Using the spin of an open shell in a 2-RDM bound: 9 electrons in 7 orbitals of SiC⁻ at 2.30 Å

SiC⁻, with its nuclei 2.30 Å apart along z. We keep 9 electrons in 7 localized ROHF/cc-pVDZ orbitals of the doublet, and freeze the other 12. Filled in the mean field: 1 = s(C), 2 = s(Si), 3 = πx(Si–C), 4 = πy(Si–C). Half filled: 5 = σ(Si–C). Empty: 6 = πx*(Si–C), 7 = πy*(Si–C).

H = Σ h_pq E_pq + ½ Σ (pq|rs)(E_pq E_rs − δ_qr E_ps), where E_pq = a_p†a_q + b_p†b_q, and a and b annihilate up and down electrons. Our bounds are for this finite model, defined by these rounded integrals, with h_pq = h_qp, (pq|rs) = (qp|rs) = (rs|pq) and all others zero. Repulsion integrals under 4 were replaced by their mean field. All energies are in millihartree.
h11 = −3177, h22 = −2415, h33 = −2366, h44 = −2366, h55 = −2731, h66 = −2482, h77 = −2482, h12 = −107, h15 = −116, h25 = −229, h36 = 346, h47 = 346
(11|11) = 547, (11|22) = 218, (11|33) = 347, (11|44) = 347, (11|55) = 473, (11|66) = 407, (11|77) = 407, (22|22) = 404, (22|33) = 276, (22|44) = 276, (22|55) = 248, (22|66) = 282, (22|77) = 282, (33|33) = 308, (33|44) = 283, (33|55) = 320, (33|66) = 328, (33|77) = 304, (44|44) = 308, (44|55) = 320, (44|66) = 304, (44|77) = 328, (55|55) = 450, (55|66) = 365, (55|77) = 365, (66|66) = 374, (66|77) = 343, (77|77) = 374
(12|12) = 7, (13|13) = 48, (14|14) = 48, (15|15) = 99, (16|16) = 62, (17|17) = 62, (23|23) = 37, (24|24) = 37, (25|25) = 32, (26|26) = 38, (27|27) = 38, (34|34) = 12, (35|35) = 14, (36|36) = 119, (37|37) = 11, (45|45) = 14, (46|46) = 11, (47|47) = 119, (56|56) = 16, (57|57) = 16, (67|67) = 15
(11|12) = 10, (11|15) = −17, (11|25) = 64, (11|36) = −154, (11|47) = −154, (22|15) = 47, (22|25) = −27, (22|36) = 74, (22|47) = 74, (33|12) = 9, (33|15) = 17, (33|25) = 23, (33|36) = −36, (33|47) = −34, (44|12) = 9, (44|15) = 17, (44|25) = 23, (44|36) = −34, (44|47) = −36, (55|12) = 8, (55|15) = −21, (55|25) = 52, (55|36) = −102, (55|47) = −102, (66|12) = 4, (66|25) = 25, (66|36) = −68, (66|47) = −61, (77|12) = 4, (77|25) = 25, (77|36) = −61, (77|47) = −68
(12|15) = 18, (12|25) = 10, (13|16) = −52, (13|23) = 8, (13|26) = 7, (13|56) = 8, (14|17) = −52, (14|24) = 8, (14|27) = 7, (14|57) = 8, (15|36) = 32, (15|47) = 32, (16|23) = −5, (16|26) = −7, (16|35) = 4, (16|56) = −10, (17|24) = −5, (17|27) = −7, (17|45) = 4, (17|57) = −10, (23|26) = 36, (23|56) = −6, (24|27) = 36, (24|57) = −6, (25|36) = −34, (25|47) = −34, (26|56) = −4, (27|57) = −4, (34|67) = 12, (35|56) = −9, (36|47) = 97, (37|46) = 11, (45|57) = −9

How cheaply can we narrow the window on the energy E of the lowest doublet, and how much comes from its spin alone? The variational 2-RDM (two-electron reduced density matrix) lower bound, or bootstrap, is a semidefinite program. Its unknowns are the one- and two-body moments (expectation values), and it minimizes ⟨H⟩ under conditions that the true state meets. The moments that it finds, the minimizer, need not be those of any state. They can be taken real, and averaged over spin rotations and the changes of orbitals' signs that leave H unchanged. For an open shell, averaging over rotations makes the program smaller but the bound weaker. We start with the sum rules ⟨N⟩ = 9, ⟨E_pq N⟩ = 9⟨E_pq⟩ and ⟨S²⟩ = ¾, and with ⟨O†O⟩ ≥ 0 for every O that removes two electrons (the P condition), adds two (Q) or moves one (G). Our plan from the start is to take the state with Sz = S in place of the average over rotations. In the first step we compare that with some cheap conditions, and then we set a target for the gap. At each later step we try further conditions, going on to larger ones, up to a limit, if none gains much. We shortlist them by their results, and from that list keep the cheapest that meets the target, or else the cheapest that gains at least nine tenths as much as the best.

For orbital 1, say, α1 = a1†a1, β1 = b1†b1, α1′ = 1 − α1, n1 = E11, m1 = 2 − n1, q1 = n1 − 1, S1 is its spin, and z1, s1 and d1 project on zero, single and double occupation. A configuration lists the number of electrons in each orbital. The upper bound comes from a trial state, here the lowest doublet eigenvector, at −12770.84. Its main configurations, with their weights rounded down, are 2222100 70.0%, 2202120 6.3%, 2220102 6.3%, 2211111 5.7%, 2212110 3.1%, 2221101 3.1%. Numbers are computed in floating point unless they are called proved. Proved bounds are rounded outwards. Unproved energies and gains can be off by 1 in their last digit, as we round them so that they add up. Working uses the printed numbers, an expectation value given without working uses the unrounded moments, and a 0 may be a small number rounded.

Step 1. P, Q and G give −12788.68, which leaves a gap of 17.84. We show a few of the moments, rounded, in units of 10⁻³. We mostly pick ones that differ a lot from the trial state's, or that a test below depends on.
moment | meaning | trial state | minimizer
n6 | electrons in πx*(Si–C) | 286 | 262
q5 | excess electrons in σ(Si–C) | 17 | 190
s5 | σ(Si–C) singly occupied | 982 | 809
m1n7 | holes in s(C) times electrons in πy*(Si–C) | 19 | 48
S3·S5 | spin correlation of πx(Si–C) and σ(Si–C) | −21 | 11
S4·S5 | spin correlation of πy(Si–C) and σ(Si–C) | −21 | 11
E63E74 | electrons from πx(Si–C) to πx*(Si–C) and from πy(Si–C) to πy*(Si–C) | −291 | −467
Against the trial state, the minimizer changes the terms of H that move no electrons by +15.0. Among the others, it saves most on moving two electrons from πx(Si–C) and πy(Si–C) to πx*(Si–C) and πy*(Si–C) (−31.1).

In this step we search separately for inequalities that involve the total spin, and reserve up to two numbered tests for them, even if other kinds of test promise more. To find the other numbered tests, we scan thousands of simple inequalities and equations at the minimizer, and pick a few that it breaks, favouring short ones with a large estimated gain.

(1) While σ(Si–C) holds one electron, the other orbitals have spin 0 or 1, to make ½ in all. Then S5·S = ½(S² + S5² − (S − S5)²) is ¾ or −¼. So S5·S ≤ ¾ s5.
⟨S5·S⟩ = ⟨¾ s5 + S1·S5 + S2·S5 + S3·S5 + S4·S5 + S5·S6 + S5·S7⟩ = ¾(809) + 1 + 0 + 11 + 11 + (−5) + (−5) ≈ 620
⟨¾ s5 − S5·S⟩ = ¾(809) − 620 = −13.25, which is impossible. The trial state gives 72.

(2) X = m1 + m4 − n7, or 4 less the electrons in s(C), πy(Si–C) and πy*(Si–C), takes integer values, so X² ≥ X.
⟨X⟩ = ⟨m1 + m4 − n7⟩ = 36 + 330 − 262 = 104
⟨X²⟩ = ⟨m1 + m4 + n7 + 2 z1 + 2 z4 + 2 d7 + 2 m1m4 − 2 m1n7 − 2 m4n7⟩ = 36 + 330 + 262 + 2(13) + 2(84) + 2(99) + 2(24) − 2(48) − 2(447) = 78
⟨½X(X − 1)⟩ = ½(78) − ½(104) = −13, which is impossible. The trial state gives 6.4. Mixing in 13/19.4 ≈ 67% of the trial state would repair it, so alone it can close at most that much of the gap.

(3) An odd number of electrons in πx(Si–C), πx*(Si–C) and πy*(Si–C) leaves a net spin. With Y = m3 − n6 + n7 − 1 and T = S3 − S6 − S7, Y + 2Tz is odd, so its square is at least 1, and averaging over rotations gives 3Y² + 4T² ≥ 3.
⟨Y²⟩ = ⟨1 − m3 + 3 n6 − n7 + 2 z3 + 2 d6 + 2 d7 − 2 m3n6 + 2 m3n7 − 2 n6n7⟩ = 1000 − 330 + 3(262) − 262 + 2(84) + 2(99) + 2(99) − 2(447) + 2(124) − 2(190) = 732
⟨T²⟩ = ⟨¾ s3 + ¾ s6 + ¾ s7 − 2 S3·S6 − 2 S3·S7 + 2 S6·S7⟩ = ¾(163) + ¾(64) + ¾(64) − 2(−25) − 2(24) + 2(−45) ≈ 130
⟨3Y² + 4T² − 3⟩ = 3(732) + 4(130) − 3000 = −284, which is impossible. The trial state gives 330. So alone it can close at most 284/614 ≈ 46% of the gap.

Erdahl's T2 condition is ⟨O†O + OO†⟩ ≥ 0 for any sum O of products of a creator followed by two annihilators. The three-body terms cancel. T2′ extends T2 by letting each of its two squares add its own single annihilators, on any of the same orbitals, to O. Braces limit O to some orbitals. Three sets in braces give the orbitals for each of O's three factors. Doublet or quartet limits O to that spin. We can ask that a few orbitals have a positive reduced density matrix, with only the electron numbers and spins that the other orbitals can complete. Its higher moments are new unknowns, shared with any other condition on those orbitals.
A condition's cost is its number of Lagrange multipliers: one for an equation or inequality, and r(r + 1)/2 for each spin block with r rows, which makes 3724 for P, Q and G. Its least eigenvalue is that of its matrix at the current minimizer, in the moments' units, with a row for each distinct product of operators. Its gain is the rise in the bound when we add it and solve again. A density matrix has a row for each allowed state. Higher moments are chosen to make the least eigenvalue as large as possible, even where kept conditions share them.
Instead of averaging over rotations, we can take the member |ψ⟩ of the multiplet with Sz = S. Its up and down moments are then separate unknowns, the sum rules say that N↑ − 5, N↓ − 4 and S₊ = Σ a_p†b_p annihilate it, and each block has one change in Sz instead of one spin.
To search for good orbitals for a type of condition, we estimate the gains of many choices, solve with up to three of the most promising, and list the best. Other candidates may just take the orbitals of a numbered test. In all we solve with 14 conditions, and list 10.
condition | cost | least eigenvalue | gain
(2) alone | 1 | – | 0.10
(3) alone | 1 | – | 0.21
(1) for every choice of orbitals | 7 | – | 0.05
(2) for every choice of orbitals | 35 | – | 0.47
(3) for every choice of orbitals | 210 | – | 0.59
doublet T2 on {3,6,7}†{3,4}{4,6,7} | 561 | −33 | 1.77
density matrix of {3,4,6,7} | 847 | −1.1 | 4.31
T2 on {3,4,6,7} | 2380 | −39 | 2.54
T2′ on {6,7}†{1,5,6,7}{3,4,6,7} | 2697 | −32 | 2.25
P, Q and G for Sz = S | 10675 | – | 5.68
Taking Sz = S gains most in this table, but we put a low cap on the others' cost. Adding all of T1 instead, as defined below, would gain 5.24 at a cost of 6958. As planned, we take Sz = S from now on, and the gap falls to 12.16. We set a target of 1.5.

Step 2.
moment | meaning | trial state | minimizer
s5 | σ(Si–C) singly occupied | 982 | 928
m3m4 | holes in πx(Si–C) times holes in πy(Si–C) | 153 | 108
m3n7 | holes in πx(Si–C) times electrons in πy*(Si–C) | 156 | 128
α3 − β3 | spin density of πx(Si–C) | 18 | 35
α5 − β5 | spin density of σ(Si–C) | 887 | 843

T1 is like T2, but for products of three annihilators. The negative eigenvalues of the whole T1 matrix, over spin orbitals, add up to −327 in those units, with most weight on products of the orbitals 346 (15%), 347 (15%), 156 (6%) and 157 (6%). Those of T2 add up to −1894, led by 6†47 (4%), 7†36 (4%), 6†36 (3%) and 7†47 (3%).

(4) This tests the amplitude for moving two electrons from πx(Si–C) and πy(Si–C) to πx*(Si–C) and πy*(Si–C) with the T1 operators u = a3a4b7, v = a4b6a7 and w = a6a7b7, writing (u,v) for ⟨u†v + vu†⟩.
(u,u) = ⟨α3α4β7 + α3′α4′β7′⟩ = ⟨β7 + α3′α4′ − α3′β7 − α4′β7⟩ = 121 + 7 − 41 − 88 = −1, which is already impossible
(v,v) = ⟨α4β6α7 + α4′β6′α7′⟩ = ⟨α4′ − α4′β6 − α4′α7 + β6α7⟩ = 127 − 41 − 126 + 58 = 18
(w,w) = ⟨α6α7β7 + α6′α7′β7′⟩ = ⟨1 − α6 − α7 − β7 + α6α7 + α6β7 + α7β7⟩ = 1000 − 158 − 158 − 121 + 28 + 58 + 90 = 739
(u,v) = ⟨a7†b6†b7a3⟩ = −9
(u,w) = ⟨a6†a7†a4a3⟩ = −67
(v,w) = ⟨−a6†b7†b6a4⟩ = 9
For O = 9u + 3v + w, (O,O) = 81(−1) + 9(18) + 739 + 54(−9) + 18(−67) + 6(9) = −818, which is impossible. The trial state gives 1330.

(5) X = α3′ + β3′ + β7 − α6 − β6 takes integer values, so X(X − 1) ≥ 0.
⟨½X(X − 1)⟩ = ⟨α6 + β6 + α3′β3′ − α3′α6 − β3′α6 − α3′β6 − β3′β6 + α3′β7 + β3′β7 + α6β6 − α6β7 − β6β7⟩ = 158 + 121 + 82 − 126 − 114 − 88 − 114 + 41 + 20 + 90 − 58 − 26 = −14, which is impossible. The trial state gives 11.7. So alone it can close at most 14/25.7 ≈ 54% of the gap.

(6) In a doublet, the spins of πx*(Si–C) and πy*(Si–C) are correlated equally along every axis, since 3 S6z S7z − S6·S7 has spin 2, which can't couple ½ to ½.
⟨3 S6z S7z − S6·S7⟩ = ⟨½ α6α7 − ½ β6α7 − ½ α6β7 + a6†b7†b6a7 + ½ β6β7⟩ = ½(28) − ½(58) − ½(58) + 22 + ½(26) = −9, which is impossible.

Spin-resolved P, Q and G count only the part of O|ψ⟩ whose spin equals its Sz = M ≥ 0. With O′ = [S₊, O] and O″ = [S₊, O′], its squared norm is ⟨O†O⟩ − ⟨O′†O′⟩/(2M + 2) + ⟨O″†O″⟩/(2(2M + 2)(2M + 3)). The quadrupole sum rules say that all two-body operators of spin 2 have zero expectation in a doublet.
We solve with 22 conditions, and list 12. From a long list like this one we also drop some at random, but never the best of all.
condition | cost | least eigenvalue | gain
(5) alone | 1 | – | 0.10
T1 on {7}{3,6}{4,7} | 78 | −13 | 0.28
(5) for every choice of orbitals | 105 | – | 0.23
quadrupole sum rules | 231 | – | 0.69
T1 on {3,4,6,7} | 620 | −18 | 1.03
spin-resolved Q | 1456 | −25 | 0.33
spin-resolved P | 1456 | −26 | 0.12
T2 on {3,6,7}†{3,4,7}{3,4,6,7} | 4374 | −29 | 1.68
T2′ on {3,6,7}†{3,6,7}{4,6,7} | 5034 | −28 | 1.66
spin-resolved G | 6076 | −29 | 1.33
T2 on {3,4,6,7} | 8432 | −32 | 2.20
T1 on {1,3,4,5,6,7} | 8610 | −19 | 2.32
We keep T2 on {3,4,6,7}, and the gap falls to 9.96.

Step 3. The unit is now 10⁻⁴.
moment | meaning | trial state | minimizer
α3 − β3 | spin density of πx(Si–C) | 178 | 238
α5 − β5 | spin density of σ(Si–C) | 8865 | 8732
S3·S6 | spin correlation of πx(Si–C) and πx*(Si–C) | −21 | −154
S4·S7 | spin correlation of πy(Si–C) and πy*(Si–C) | −21 | −154
E63E74 | electrons from πx(Si–C) to πx*(Si–C) and from πy(Si–C) to πy*(Si–C) | −2909 | −3974

The negative eigenvalues of T1 add up to −1026, led by 167 (12%), 567 (7%), 156 (6%) and 157 (6%). Those of T2 add up to −9131, led by 1†34 (3%), 3†17 (3%), 4†16 (3%) and 1†15 (2%).

(7) In a doublet, the spins of πy(Si–C) and πy*(Si–C) are correlated equally along every axis, since 3 S4z S7z − S4·S7 has spin 2, which can't couple ½ to ½.
⟨3 S4z S7z − S4·S7⟩ = ⟨−½ α4′α7 + ½ β4′α7 + ½ α4′β7 + a4†b7†b4a7 − ½ β4′β7⟩ = −½(1201) + ½(1162) + ½(884) + 82 − ½(1131) = −61, which is impossible.

We solve with 15 conditions, and list 12.
condition | cost | least eigenvalue | gain
density matrix of {1,2,5} | 218 | – | 0.37
quadrupole sum rules | 231 | – | 0.39
T2 on {1,2,5} | 1422 | −29 | 0.17
spin-resolved Q | 1456 | −96 | 0.31
spin-resolved P | 1456 | −48 | 0.03
spin-resolved G | 6076 | −77 | 0.70
T2 on {1,3,5,6} | 8432 | −65 | 0.58
T1 on {1,3,4,5,6,7} | 8610 | −79 | 0.64
all of T1 | 23016 | −87 | 1.56
T2′ on {1,2,4,5,7}†{1,2,5}{2,4,5,7} | 26250 | −85 | 1.41
T2 on {1,2,4,5,7} | 33350 | −87 | 1.46
T2′ on {1,3,4,5,6,7}†{1,3,4,6}{3,5,6,7} | 72984 | −165 | 2.65
We keep T2′ on {1,3,4,5,6,7}†{1,3,4,6}{3,5,6,7}, and the gap falls to 7.31.

Step 4.
moment | meaning | trial state | minimizer
q5 | excess electrons in σ(Si–C) | 173 | 396
s5 | σ(Si–C) singly occupied | 9820 | 9587
α3 − β3 | spin density of πx(Si–C) | 178 | 246
α5 − β5 | spin density of σ(Si–C) | 8865 | 8739
E73E64 | electrons from πx(Si–C) to πy*(Si–C) and from πy(Si–C) to πx*(Si–C) | −1988 | −1445
Against the trial state, the minimizer changes the terms of H that move no electrons by +7.1. Among the others, it saves most on moving two electrons from πx(Si–C) and πy(Si–C) to πx*(Si–C) and πy*(Si–C) (−9.0).

The negative eigenvalues of T1 add up to −377, led by 447 (18%), 366 (15%), 477 (11%) and 277 (7%).

We solve with 8 conditions, and list 7.
condition | cost | least eigenvalue | gain
density matrix of {1,2,5} | 218 | – | 0.21
quadrupole sum rules | 231 | – | 0.28
density matrices of {1,2,5}, {2,3,5}, {2,4,5} and {2,5,7} | 872 | – | 0.21
spin-resolved Q | 1456 | −71 | 0.15
spin-resolved P | 1456 | −8.0 | 0.01
spin-resolved G | 6076 | −55 | 0.45
all of T1 | 23016 | −55 | 0.50
We keep spin-resolved G, and the gap falls to 6.86.

Step 5.
moment | meaning | trial state | minimizer
q5 | excess electrons in σ(Si–C) | 173 | 393
s5 | σ(Si–C) singly occupied | 9820 | 9574
α3 − β3 | spin density of πx(Si–C) | 178 | 228
α5 − β5 | spin density of σ(Si–C) | 8865 | 8742
E73E64 | electrons from πx(Si–C) to πy*(Si–C) and from πy(Si–C) to πx*(Si–C) | −1988 | −1490

The negative eigenvalues of T2 add up to −2795, led by 1†17 (3%), 7†47 (3%), 1†14 (3%) and 2†15 (2%).

(8) In a doublet, the spins of s(Si) and σ(Si–C) are correlated equally along every axis, since 3 S2z S5z − S2·S5 has spin 2, which can't couple ½ to ½.
⟨3 S2z S5z − S2·S5⟩ = ⟨−½ α2′α5 + ½ β2′α5 + ½ α2′β5 + a2†b5†b2a5 − ½ β2′β5⟩ = −½(55) + ½(122) + ½(21) + 0 − ½(108) = −10, which is impossible.

We solve with 7 conditions, and list 6.
condition | cost | least eigenvalue | gain
density matrix of {1,2,5} | 218 | – | 0.25
quadrupole sum rules | 231 | – | 0.27
density matrices of {1,2,5}, {2,3,5}, {2,4,5} and {2,5,6} | 872 | – | 0.25
spin-resolved Q | 1456 | −18 | 0.11
spin-resolved P | 1456 | −3.4 | 0.01
T2 on {1,2,4,5,7} | 33350 | −54 | 0.91
We keep T2 on {1,2,4,5,7}, and the gap falls to 5.95.

In one more step we solve with 7 conditions, but the one that we would keep narrows the gap by only 3%. We stop without it.

The bound falls short of the target. All three spin-resolved conditions and the quadrupole sum rules, in place of our additions, would leave 10.23. Leaving out each addition in turn would lose 0.00, 2.23, 0.30 and 0.91. For comparison, P, Q and G for Sz = S would leave 8.77 with all of T1 at a cost of 23016, or 2.31 with all of T2′ at a cost of 276276.

For the conditions that we kept, the Lagrange multipliers write H as a constant plus terms with nonnegative expectation values (a sum-of-squares certificate, too long to print). Rounding them and the trial state, checking in exact arithmetic and rounding the result outwards proves −12776.79 ≤ E ≤ −12770.83.
Evaluating the certificate in the trial state shows where the remaining gap is, rounded so as to add up: 0.19 in P, 0.70 in Q, 0.16 in G, 0.04 in T2 on {3,4,6,7}, 1.90 in T2′ on {1,3,4,5,6,7}†{1,3,4,6}{3,5,6,7}, 2.31 in spin-resolved G and 0.65 in T2 on {1,2,4,5,7}.